Bounds from closed walks for the mass-imbalanced Hubbard model on the tetragonal lattice of chains at n = 1

Spin-½ electrons move on an infinite three-dimensional lattice. The bond vectors, in the lattice basis, are of two types:
  α (chains): (1,0,0), with t↑ = 1, t↓ = 0.4
  β (between chains): (0,1,0), (0,0,1), with t↑ = 0.5, t↓ = 0.2
Each site has six bonds.

  H = Σ_bonds [−t↑ T↑_ij − t↓ T↓_ij] + Σ_sites U d_i,

with T↑_ij = c†_i↑ c_j↑ + h.c., T↓_ij = c†_i↓ c_j↓ + h.c., n_i = n_i↑ + n_i↓ and d_i = n_i↑ n_i↓. Here U = 4. There is n = 1 electron per site, with any magnetization, and e is the ground-state energy per site. What do closed walks prove about e and ⟨d⟩?

Bounds are rounded outwards (lower ones down, upper ones up). Gaps come from the printed bounds, as does the percentage after “at least”, which is rounded down.

The Langer–Mattis bound. The lattice is bipartite, so averaging over particle–hole conjugation makes every ⟨n_iσ⟩ = ½. Then b_iσ = (2n_i,−σ − 1)c_iσ has {b, b†} = 1 and ⟨{c, b†}⟩ = 0, so c and b obey Pauli's principle as two orbitals would. Since d = (c†b + b†c)/4 + n_σ/2, H is quadratic in them apart from U/4 per site, and a level ε of the spin-up hopping matrix gives the block [[ε, 5/7], [5/7, 0]] for spin up and 0.4 times that for spin down, with U shared in the ratio of the hoppings. Filling the negative levels gives
  e ≥ 1 − avg √(0.49ε² + 1),
where avg is the mean over that matrix's spectrum. The Fermi sea of the mean hopping in a staggered magnetic field ±Δ has ⟨d_i⟩ = ¼ − m_i², m_i being its staggered shift of ⟨n_i↑⟩. With |U|m² ≥ 2Δm − Δ²/|U|,
  e ≤ 1 + Δ²/4 − avg √(0.49ε² + Δ²).

The band is ε = −2 cos k₁ − cos k₂ − cos k₃. Let w count the walks of j steps to each site, weighted by the product of their t. Then Σw², averaged over the start, is M_2j = avg ε^2j.
  From the origin, by j:
    1: 1 on (−1,0,0), (1,0,0); 0.5 on (0,−1,0), (0,0,−1), (0,0,1), (0,1,0). Σw² = 3.
    2: 3 on (0,0,0); 1 on (−2,0,0), (−1,−1,0), (−1,0,−1), (−1,0,1), (−1,1,0), (1,−1,0), (1,0,−1), (1,0,1), (1,1,0), (2,0,0); 0.5 on (0,−1,−1), (0,−1,1), (0,1,−1), (0,1,1); 0.25 on (0,−2,0), (0,0,−2), (0,0,2), (0,2,0). Σw² = 20.25.
    3: 6 on (−1,0,0), (1,0,0); 4.125 on 4 sites; 1.5 on 16 sites; 1 on (−3,0,0), (3,0,0); 0.75 on 8 sites; 0.375 on 8 sites; 0.125 on 4 sites. Σw² = 183.75.
    4: 20.25 on (0,0,0); 10.5 on 8 sites; 10 on (−2,0,0), (2,0,0); 7.5 on 4 sites; 4 on 4 sites; 3 on 8 sites; 2 on 8 sites; 1.5 on 24 sites; 1 on (−4,0,0), (4,0,0); 0.5 on 8 sites; 0.375 on 4 sites; 0.25 on 8 sites; 0.0625 on 4 sites. Σw² ≈ 1944.1.
    5: 51.25 on (−1,0,0), (1,0,0); 40.625 on 4 sites; 22.5 on 8 sites; 21.25 on 8 sites; 15 on (−3,0,0), (3,0,0); 12.5 on 8 sites; 9.0625 on 8 sites; 5 on 8 sites; 3.75 on 16 sites; 3.28125 on 4 sites; 2.5 on 16 sites; 1.875 on 8 sites; 1.25 on 24 sites; 1 on (−5,0,0), (5,0,0); 0.3125 on 16 sites; 0.15625 on 8 sites; 0.03125 on 4 sites. Σw² ≈ 22512.
Carried on to j = 6, this gives M_2 = 3, M_4 = 20.25, M_6 = 183.75, M_8 ≈ 1944.1, M_10 ≈ 22512 and M_12 ≈ 276260. Numbers marked ≈ are rounded from exact fractions, which the later steps use.

In x = ε², the square root has negative even derivatives and positive odd ones. So Gauss's quadrature overestimates its mean, and Radau's, with an extra node at x = 0, underestimates it.
  One Gauss node, at M_2: e ≥ 1 − √(0.49 × 3 + 1) ≥ −0.5717.
  One Radau node, at M_4/M_2 = 6.75 with weight M_2²/M_4 = 4/9, and Δ = 1.7: 1 + 0.7225 − (5/9) × 1.7 − (4/9)√(0.49 × 6.75 + 2.89) gives e ≤ −0.3283.
More nodes are zeros of the orthogonal polynomials P_(j+1) = εP_j − a_j P_(j−1), with a_j = 3, 3.75, 251/60, 60569/15060, ≈3.8626, ≈4.1227. An equation with ≈ has rounded coefficients, and the nodes solve the exact one. Each sum is of weight × square root, and its bound is certified from unrounded values.
  Gauss, to M_6: 60x² − 656x + 753 = 0 at 1.30320 and 9.63013; 0.79623 × 1.28007 + 0.20377 × 2.39139 ≈ 1.50652, so e ≥ −0.5066.
  Radau, to M_8, Δ = 1.7: 4016x² − 60060x + 159425 = 0 at 3.45057 and 11.50461; 0.37992 × 1.70000 + 0.51325 × 2.14028 + 0.10683 × 2.92015 ≈ 2.05632, so e ≤ −0.3338.
  Gauss, to M_10: x³ − 18.818x² + 81.929x − 48.476 ≈ 0 at 0.70006, 5.47866 and 12.63907; 0.61597 × 1.15889 + 0.31912 × 1.91952 + 0.06491 × 2.68200 ≈ 1.50049, so e ≥ −0.5005.
  Radau, to M_12, Δ = 1.7: x³ − 22.941x² + 143.58x − 212.14 ≈ 0 at 2.14210, 7.38076 and 13.41766; 0.29311 × 1.70000 + 0.47166 × 1.98485 + 0.19325 × 2.55080 + 0.04198 × 3.07647 ≈ 2.05655, so e ≤ −0.3340.
Walks of 16 steps give −0.4997 ≤ e ≤ −0.3340, and of 24 or 32 steps give −0.4996 ≤ e ≤ −0.3340, in 0.1 s. By Radau's rule the lower formula is at most −0.4995.

Anderson's bound instead spreads one cell of H − μN over equivalent terms of an operator h on the sites 011 101 110 111 112 211, numbered from 1, and takes its lowest level over all particle numbers. Sites are named by position, so 100 is the site at (1,0,0). The best weights, at μ = 2, round to
  h = −0.4(T↓_14 + T↓_46)/2 − 0.4(T↓_24 + T↓_34 + T↓_45)/3 − (T↑_14 + T↑_46)/2 − (T↑_24 + T↑_34 + T↑_45)/3 + 0.18(d_1 + d_6)/2 + 3.82 d_4 − 0.09(n_1 + n_6)/2 − 1.91 n_4.
With 0, 1, 2, … electrons the lowest levels are about 0.00, −2.28, −2.577, −2.609, −2.621, −2.621, −2.621, −2.621, −2.621, −2.609, −2.577, −2.28, 0.00. The proved minimum gives e ≥ −2.6212 + 2 = −0.6212.
Below, U varies, and the best bounds' gap is relative to |upper bound|. Where it is lower, the upper bound is from a state with the down spins frozen on one sublattice.
U | Langer–Mattis | cluster | upper bound | gap
1 | −0.8150 | −1.0523 | −0.7583 | 7.5%
2 | −0.6783 | −0.8724 | −0.5545 | 22%
4 | −0.4996 | −0.6212 | −0.3340 | 50%
8 | −0.3160 | −0.3500 | −0.1787 | 77%
16 | −0.1754 | −0.1639 | −0.0914 | 79%
The cluster is better at U = 16. At large U the two formulas tend to −2.94/|U| and −1.47/|U|.

At U = 4, a Hartree–Fock state in a doubled cell (local spins up to 0.43, hardly any net spin, densities that differ by up to 0.14 on equivalent sites) improves the upper bound to −0.3591, so at least 15% of the gap between the two 32-step bounds lies on the upper side. Thus −0.4996 ≤ e ≤ −0.3591. The lower bound comes from walks of 32 steps, by a separate certificate that is not shown. Since e is concave in U with slope ⟨d⟩, the chord to U = 16 gives ⟨d⟩ ≥ (−0.1639 + 0.3591)/12 ≥ 0.016, and that to U = 1 gives ⟨d⟩ ≤ (−0.3591 + 0.8150)/3 ≤ 0.152. Uncertified, the lower formula's slope is 0.069, and the best trial state has 0.067.